Casimir bounds for spins 1/2 on a centred wheel with 11 spokes

All 12 sites have spin s = 1/2. H = Σ J Sᵢ·Sⱼ over 22 bonds:
J = 2 on 1–2, 1–11, 2–3, 3–4, 4–5, 5–6, 6–7, 7–8, 8–9, 9–10, 10–11
J = 1 on 1–12, 2–12, 3–12, 4–12, 5–12, 6–12, 7–12, 8–12, 9–12, 10–12, 11–12
Bound E₀, the lowest of its 4096 energies, by splitting H into solvable pieces.

Bounds are rounded outwards (lower ones down, upper ones up). Gaps, the slack and its shares come from the printed numbers.

If H is a sum of pieces, E₀ is at least the sum of their lowest eigenvalues. S(A) sums the spins on the sites A, so S(A)² = Σ s(s+1) + 2Σ Sᵢ·Sⱼ. Two such spins of sizes a and b, coupled to c (written a ⊗ b → c), have S(A)·S(B) = [c(c+1) − a(a+1) − b(b+1)]/2. Images are under the 22 symmetries generated by (2 11)(3 10)(4 9)(5 8)(6 7) and (1 2 3 4 5 6 7 8 9 10 11).

Minimizing each bond, E₀ ≥ −11×2×(1/2)×(1/2 + 1) − 11×(1/2)×(1/2 + 1) = −24.75. That would need S₁₂·S(1…11) = −11×0.75 = −8.25, below its minimum −3.25.

A star is a site with some of its neighbours. A linear program shares the couplings among stars:
  S₁·S(2,11,12) ≥ −(1/2)×(3/2 + 1) = −1.25 [11 images]
Pairs in several pieces get their full J: 2×1 = 2 on 1–2 (and pairs equivalent by symmetry). So E₀ ≥ −11×1.25 = −13.75. No weights do better: ⟨Sᵢ·Sⱼ⟩ = −0.5 on 1–2, 1–11, 2–3, 3–4, 4–5, 5–6, 6–7, 7–8, 8–9, 9–10, 10–11; −0.25 on 1–12, 2–12, 3–12, 4–12, 5–12, 6–12, 7–12, 8–12, 9–12, 10–12, 11–12 obeys all such inequalities at this energy. But it makes S(1,2,12)² = 2.25 + 2×(−0.5 − 2×0.25) = 0.25, below its minimum 0.75.

Adding triangles:
  0.75 S₁·S(2,11) ≥ −0.75×(1/2)×(1 + 1) = −0.75 [11 images]
  0.25 S(1,2,12)² ≥ 0.25×(1/2)×(3/2) = 0.1875 [11 images]
Pairs in several pieces get their full J: 2×0.75 + 0.5 = 2 on 1–2; 2×0.5 = 1 on 1–12 (and pairs equivalent by symmetry). Subtract the squares' s(s+1) terms, 8.25×0.75 = 6.1875. So E₀ ≥ −11×0.75 + 11×0.1875 − 6.1875 = −12.375. Bicliques such as S(1,3)·S(2,12) gain nothing.

S(A)², S(B)² and S(A)·S(B) commute, so mixed pieces are solvable too, bonded or not:
  0.6 S₁·S(2,11,12) + 0.1 S(2,11,12)² is least at 1/2 ⊗ 3/2 → 1: 0.6×(−1.25) + 0.1×3.75 = −0.375 [11 images]
  0.4 S₁·S(2,11) − 0.1 S(2,11)² is least at 1/2 ⊗ 1 → 1/2: 0.4×(−1) − 0.1×2 = −0.6 [11 images]
Pairs in several pieces get their full J: 2×0.6 + 2×0.4 = 2 on 1–2; 0.2 − 0.2 = 0 on 1–3; 0.6 + 2×0.2 = 1 on 1–12 (and pairs equivalent by symmetry). Subtract the squares' s(s+1) terms, 1.1×0.75 = 0.825. So E₀ ≥ −11×0.375 − 11×0.6 − 0.825 = −11.55.

Any state's mean energy bounds E₀ from above. A collinear state with 2, 3, 5, 7, 9, 11 down frustrates 1–12, 2–3, 4–12, 6–12, 8–12, 10–12 and gives −10×0.5 − 6×0.25 + 5×0.25 + 0.5 = −4.75. In a coupled state Sᵢ acts as gᵢS(A) (projection theorem), with g = 1 at first. Joining A to B adds the energy K times the product S(A)·S(B), where K = Σ J gᵢgⱼ over the bonds between them:
  Align S(2,11) to 1: g = 1/2.
  Align S(7,12) to 1: g = 1/2, inner bonds 1×0.25 = 0.25.
  Align S(8,10) to 1: g = 1/2.
  S(8,10) with S₉, 1 ⊗ 1/2 → 1/2: product (0.75 − 2 − 0.75)/2 = −1, K = 2×2×(1/2) = 2, energy −2; g scales by (2 − 1)/0.75 = 4/3 and −1/3.
  S₁ with S(2,11), 1/2 ⊗ 1 → 1/2: product (0.75 − 0.75 − 2)/2 = −1, K = 2×2×(1/2) = 2, energy −2; g scales by (0.75 − 1)/0.75 = −1/3 and 4/3.
  S(1,2,11) with S₄, 1/2 ⊗ 1/2 → 1: product (2 − 0.75 − 0.75)/2 = 0.25, K = 0, energy 0; g scales by 1/2 and 1/2.
  S(7,12) with S(8,9,10), 1 ⊗ 1/2 → 1/2: product (0.75 − 2 − 0.75)/2 = −1, K = 2×(1/2)×(2/3) + 2×1×(1/2)×(2/3) + 1×(−1/3)×(1/2) = 7/6, energy −7/6; g scales by (2 − 1)/0.75 = 4/3 and −1/3.
  S(1,2,4,11) with S₃, 1 ⊗ 1/2 → 1/2: product (0.75 − 2 − 0.75)/2 = −1, K = 2×(1/3) + 2×(1/2) = 5/3, energy −5/3; g scales by (2 − 1)/0.75 = 4/3 and −1/3.
  S₅ with S(7,8,9,10,12), 1/2 ⊗ 1/2 → 1: product (2 − 0.75 − 0.75)/2 = 0.25, K = 1×(2/3) = 2/3, energy 1/6; g scales by 1/2 and 1/2.
  S(5,7,8,9,10,12) with S₆, 1 ⊗ 1/2 → 1/2: product (0.75 − 2 − 0.75)/2 = −1, K = 2×(1/2) + 2×(1/3) + 1×(1/3) = 2, energy −2; g scales by (2 − 1)/0.75 = 4/3 and −1/3.
  S(1,2,3,4,11) with S(5…10,12), 1/2 ⊗ 1/2 → 0: product (0 − 0.75 − 0.75)/2 = −0.75, K = 1×(−2/9)×(4/9) + 2×1×(4/9)×(4/9) + 1×(−1/3)×(4/9) + 2×(2/3)×(2/3) + 1×(4/9)×(2/3) + 2×(−4/27)×(4/9) = 292/243, energy −73/81.
So E₀ ≤ 0.25 − 3×2 − 7/6 − 5/3 + 1/6 − 73/81 = −3019/324, with S = 0.

method | certified E₀ | relative gap to −10.187
22 bonds | ≥ −24.750 | 143%
+ 2080 stars | ≥ −13.750 | 35%
+ 11 triangles | ≥ −12.375 | 21%
+ 11 bicliques | ≥ −12.375 | 21%
22 pieces as above | ≥ −11.550 | 13%
SDP, ⟨O†O⟩ ≥ 0 for O linear in the spins (6 moments, <0.1 s) | ≥ −16.358 | 61%
SDP, O quadratic (91 moments, 0.2 s) | ≥ −10.355 | 1.6%
collinear | ≤ −4.750 | 53%
coupled | ≤ −9.317 | 8.5%
diagonalization (blocks ≤ 297, <0.1 s) | −10.188 to −10.187 | 0

Uncertified ⟨Sᵢ·Sⱼ⟩, averaged over images, in one of the degenerate ground states (coupled state in brackets): −0.429 (−0.389) on 1–2, −0.068 (−0.068) on 1–12. The last split's slack, −10.187 + 11.55 = 1.363, divides among its pieces by how far their means in that state (from unrounded correlations) exceed their minima:
piece | mean | minimum | share with images
0.4 S₁·S(2,11) − 0.1 S(2,11)² | −0.526 | −0.6 | 60%
0.6 S₁·S(2,11,12) + 0.1 S(2,11,12)² | −0.325 | −0.375 | 40%

Diagonalization finds S = 0 for the ground state. It puts other total spins, led by 1, above −9.235, so at least 0.952 higher.